Order of two Bloch levels at M in a hexagonal lattice with space group P6₃mc

A particle in the infinite continuum has H = −∇² + V, with

V = −0.1 C₁ + 0.05 C₂ + 0.05 C₃
C₁ = cos 2z
C₂ = [sin x − sin y − sin(x − y)] sin z
C₃ = [sin x − sin y − sin(x − y)] cos z

The coordinates are the phases bᵢ·r of the cell's reciprocal basis, so ∇² = ∂x² + ∂x∂y + ∂y² + 0.25∂z², with energies in units of ħ²b₁²/2m. Reciprocal vectors G = (h, j, l) have integer entries, and |G|² = h² + hj + j² + 0.25l².

At Bloch vector k = (1/2, 0, 0), sector A is even under (x, y, z) → (−x, −x + y, z + π) and (x, x − y, z). Sector B is even under (x, x − y, z), and odd under (−x, −x + y, z + π). Bound their lowest levels, E_A and E_B, and Δ = E_B − E_A.

Bounds are rounded outwards (lower ones down, upper ones up). Percentages, and bounds on Δ for this V, come from the printed numbers.

Term by term V ≥ −(0.1×1 + 0.05×3 + 0.05×3) = −0.4, and subdividing the cell proves V ≥ v = −0.246.

Sector A has symmetrized waves of kinetic energy 0.25, 0.5, 0.5, …, of which 15 are needed.

function | kinetic energy t | mean square
f₁ = cos(x/2) | 0.25 | 1/2
f₂ = sin(x/2) sin z | 0.5 | 1/4
f₃ = sin(x/2) cos z | 0.5 | 1/4
f₄ = cos(x/2) cos 2z | 1.25 | 1/4
f₅ = sin(3x/2 − y) sin z + sin(x/2 + y) sin z | 2 | 1/2
f₆ = sin(3x/2 − y) cos z + sin(x/2 + y) cos z | 2 | 1/2
f₇ = sin(3x/2) sin z | 2.5 | 1/4
f₈ = sin(3x/2) cos z | 2.5 | 1/4
f₉ = sin(x/2) sin 3z | 2.5 | 1/4
f₁₀ = sin(x/2) cos 3z | 2.5 | 1/4
f₁₁ = sin(3x/2 − y) sin 3z + sin(x/2 + y) sin 3z | 4 | 1/2
f₁₂ = sin(3x/2 − y) cos 3z + sin(x/2 + y) cos 3z | 4 | 1/2
f₁₃ = cos(x/2) cos 4z | 4.25 | 1/4
f₁₄ = sin(3x/2) sin 3z | 4.5 | 1/4
f₁₅ = sin(3x/2) cos 3z | 4.5 | 1/4

C₁f₁ = f₄
C₂f₁ = (1/2) f₂ − (1/2) f₅ + (1/2) f₇
C₃f₁ = (1/2) f₃ − (1/2) f₆ + (1/2) f₈
Vf₁ = 0.025 f₂ + 0.025 f₃ − 0.1 f₄ − 0.025 f₅ − 0.025 f₆ + 0.025 f₇ + 0.025 f₈
C₁f₄ = (1/2) f₁ + (1/2) f₁₃
C₂f₄ = −(1/4) f₂ + (1/4) f₅ − (1/4) f₇ + (1/4) f₉ − (1/4) f₁₁ + (1/4) f₁₄
C₃f₄ = (1/4) f₃ − (1/4) f₆ + (1/4) f₈ + (1/4) f₁₀ − (1/4) f₁₂ + (1/4) f₁₅
Vf₄ = −0.05 f₁ − 0.0125 f₂ + 0.0125 f₃ + 0.0125 f₅ − 0.0125 f₆ − 0.0125 f₇ + 0.0125 f₈ + 0.0125 f₉ + 0.0125 f₁₀ − 0.0125 f₁₁ − 0.0125 f₁₂ − 0.05 f₁₃ + 0.0125 f₁₄ + 0.0125 f₁₅

So f₁ has energy θ = 0.25, and squared couplings (after normalization) w₂ = 0.025²/2 = 0.0003125, w₃ = 0.025²/2 = 0.0003125, w₄ = 0.1²/2 = 0.005, w₅ = 0.025² = 0.000625, w₆ = 0.025² = 0.000625, w₇ = 0.025²/2 = 0.0003125 and w₈ = 0.025²/2 = 0.0003125. Orthogonal to f₁ and f₄, H ≥ t + v ≥ 0.5 − 0.246 = 0.254. So E = 0.2234 is a lower bound if the Schur complement of H − E on f₁ and f₄ is nonnegative. Each other function lowers that by at most the product of its couplings over t + v − E, which leaves 1/2 × [[a, b], [b, c]], with
a = 0.0266 − 0.000625/0.0306 − 0.00125/1.5306 − 0.000625/2.0306 ≥ 0.00505
c = 0.5133 − (1/6400)/0.0306 − 0.0003125/1.5306 − 0.0003125/2.0306 − 0.0003125/3.5306 − 0.00125/3.7806 − (1/6400)/4.0306 ≥ 0.50737
b = −0.05
As a > 0 and ac ≥ b², E_A ≥ 0.2234. From above, f₁ + u f₄ has energy (0.25 − 0.1 u + 0.625 u²)/(1 + 0.5 u²), and u = 0.1 gives E_A ≤ 0.2451.

Sector B starts at t = 0.25, 0.5, 0.5, …, of which 19 are needed.

function | t | mean square
g₁ = sin(x/2) | 0.25 | 1/2
g₂ = cos(x/2) cos z | 0.5 | 1/4
g₃ = cos(x/2) sin z | 0.5 | 1/4
g₄ = cos(x/2 − y) cos z | 1 | 1/4
g₅ = cos(x/2 − y) sin z | 1 | 1/4
g₆ = sin(x/2) cos 2z | 1.25 | 1/4
g₇ = cos(3x/2 − y) cos z + cos(x/2 + y) cos z | 2 | 1/2
g₈ = cos(3x/2 − y) sin z + cos(x/2 + y) sin z | 2 | 1/2
g₉ = cos(3x/2) cos z | 2.5 | 1/4
g₁₀ = cos(3x/2) sin z | 2.5 | 1/4
g₁₁ = cos(x/2) cos 3z | 2.5 | 1/4
g₁₂ = cos(x/2) sin 3z | 2.5 | 1/4
g₁₃ = cos(x/2 − y) cos 3z | 3 | 1/4
g₁₄ = cos(x/2 − y) sin 3z | 3 | 1/4
g₁₅ = cos(3x/2 − y) cos 3z + cos(x/2 + y) cos 3z | 4 | 1/2
g₁₆ = cos(3x/2 − y) sin 3z + cos(x/2 + y) sin 3z | 4 | 1/2
g₁₇ = sin(x/2) cos 4z | 4.25 | 1/4
g₁₈ = cos(3x/2) cos 3z | 4.5 | 1/4
g₁₉ = cos(3x/2) sin 3z | 4.5 | 1/4

C₁g₁ = g₆
C₂g₁ = (1/2) g₃ − g₅ + (1/2) g₈ − (1/2) g₁₀
C₃g₁ = (1/2) g₂ − g₄ + (1/2) g₇ − (1/2) g₉
Vg₁ = 0.025 g₂ + 0.025 g₃ − 0.05 g₄ − 0.05 g₅ − 0.1 g₆ + 0.025 g₇ + 0.025 g₈ − 0.025 g₉ − 0.025 g₁₀
C₁g₆ = (1/2) g₁ + (1/2) g₁₇
C₂g₆ = −(1/4) g₃ + (1/2) g₅ − (1/4) g₈ + (1/4) g₁₀ + (1/4) g₁₂ − (1/2) g₁₄ + (1/4) g₁₆ − (1/4) g₁₉
C₃g₆ = (1/4) g₂ − (1/2) g₄ + (1/4) g₇ − (1/4) g₉ + (1/4) g₁₁ − (1/2) g₁₃ + (1/4) g₁₅ − (1/4) g₁₈
Vg₆ = −0.05 g₁ + 0.0125 g₂ − 0.0125 g₃ − 0.025 g₄ + 0.025 g₅ + 0.0125 g₇ − 0.0125 g₈ − 0.0125 g₉ + 0.0125 g₁₀ + 0.0125 g₁₁ + 0.0125 g₁₂ − 0.025 g₁₃ − 0.025 g₁₄ + 0.0125 g₁₅ + 0.0125 g₁₆ − 0.05 g₁₇ − 0.0125 g₁₈ − 0.0125 g₁₉

Here θ = 0.25, and w₂ = 0.025²/2 = 0.0003125, w₃ = 0.025²/2 = 0.0003125, w₄ = 0.05²/2 = 0.00125, w₅ = 0.05²/2 = 0.00125, w₆ = 0.1²/2 = 0.005, w₇ = 0.025² = 0.000625, w₈ = 0.025² = 0.000625, w₉ = 0.025²/2 = 0.0003125 and w₁₀ = 0.025²/2 = 0.0003125. Keeping g₁ and g₆, with E = 0.2205 below 0.5 − 0.246:
a = 0.0295 − 0.000625/0.0335 − 0.0025/0.5335 − 0.00125/1.5335 − 0.000625/2.0335 ≥ 0.00503
c = 0.51475 − (1/6400)/0.0335 − 0.000625/0.5335 − 0.0003125/1.5335 − 0.0003125/2.0335 − 0.000625/2.5335 − 0.0003125/3.5335 − 0.00125/3.7835 − (1/6400)/4.0335 ≥ 0.50785
b = −0.05
As a > 0 and ac ≥ b², E_B ≥ 0.2205. From above, g₁ + u g₆ has energy (0.25 − 0.1 u + 0.625 u²)/(1 + 0.5 u²), and u = 0.1 gives E_B ≤ 0.2451.

So far −0.0246 ≤ Δ ≤ 0.0217, which leaves the order open. Now let P project on a sector's n functions of least kinetic energy, listed above or not. Ritz's upper bound ignores the rest. Schur's lower bound keeps the couplings to them, but lowers V to −0.246 among them. Aronszajn's lowers W = V + 0.246 ≥ 0 to WP(PWP)⁻¹PW, and also bounds the second level, which Temple's inequality needs.

sector | n | Ritz (upper) | Schur | Aronszajn | Temple | (upper − best lower)/splitting | time
A | 1 | 0.250 | 0.222 | 0.224 | −1.626 | 802% | 4 ms
A | 3 | 0.2475 | 0.2396 | 0.2398 | 0.2096 | 237% | 3 ms
A | 9 | 0.2424 | 0.2412 | 0.2412 | 0.2326 | 37% | 4 ms
A | 21 | 0.2413606 | 0.2413537 | 0.2413537 | 0.2412334 | 0.21% | 5 ms
A | 50 | 0.24135416 | 0.24135414 | 0.24135414 | 0.24135376 | 0.00062% | 8 ms
B | 1 | 0.250 | 0.219 | 0.221 | −2.251 | 894% | 4 ms
B | 3 | 0.248 | 0.234 | 0.235 | 0.200 | 401% | 3 ms
B | 7 | 0.2392 | 0.2379 | 0.2379 | 0.2295 | 40% | 4 ms
B | 17 | 0.238135 | 0.238109 | 0.238109 | 0.237791 | 0.80% | 4 ms
B | 40 | 0.23811164 | 0.23811150 | 0.23811150 | 0.23810799 | 0.0043% | 7 ms

Hence −0.00324266 ≤ Δ ≤ −0.00324250, and B is lower. Among all the levels at this k (uncertified), E_A is band 2 and E_B is band 1.

First-order perturbation theory gives Δ = 0, missing the splitting. Second order gives 0.25 − 0.000625/0.25 − 0.005/1 − 0.00125/1.75 − 0.000625/2.25 ≈ 0.2415079 for A, which is provably too high, by about 4.7% of |Δ|. For B it gives 0.25 − 0.000625/0.25 − 0.0025/0.75 − 0.005/1 − 0.00125/1.75 − 0.000625/2.25 ≈ 0.2381746, which is provably too high, by about 1.9% of |Δ|.

With λV in place of V, the two unrounded second-order sums predict Δ ≈ −0.003333 λ².

λ | predicted | certified Δ
−1 | −0.00333 | [−0.00325, −0.00324]
0.25 | −0.000208 | [−0.000209, −0.000208]
0.5 | −0.000833 | [−0.000829, −0.000828]
1 | −0.00333 | [−0.00325, −0.00324]
2 | −0.0133 | [−0.0116, −0.0115]
4 | −0.0533 | [−0.0216, −0.0215]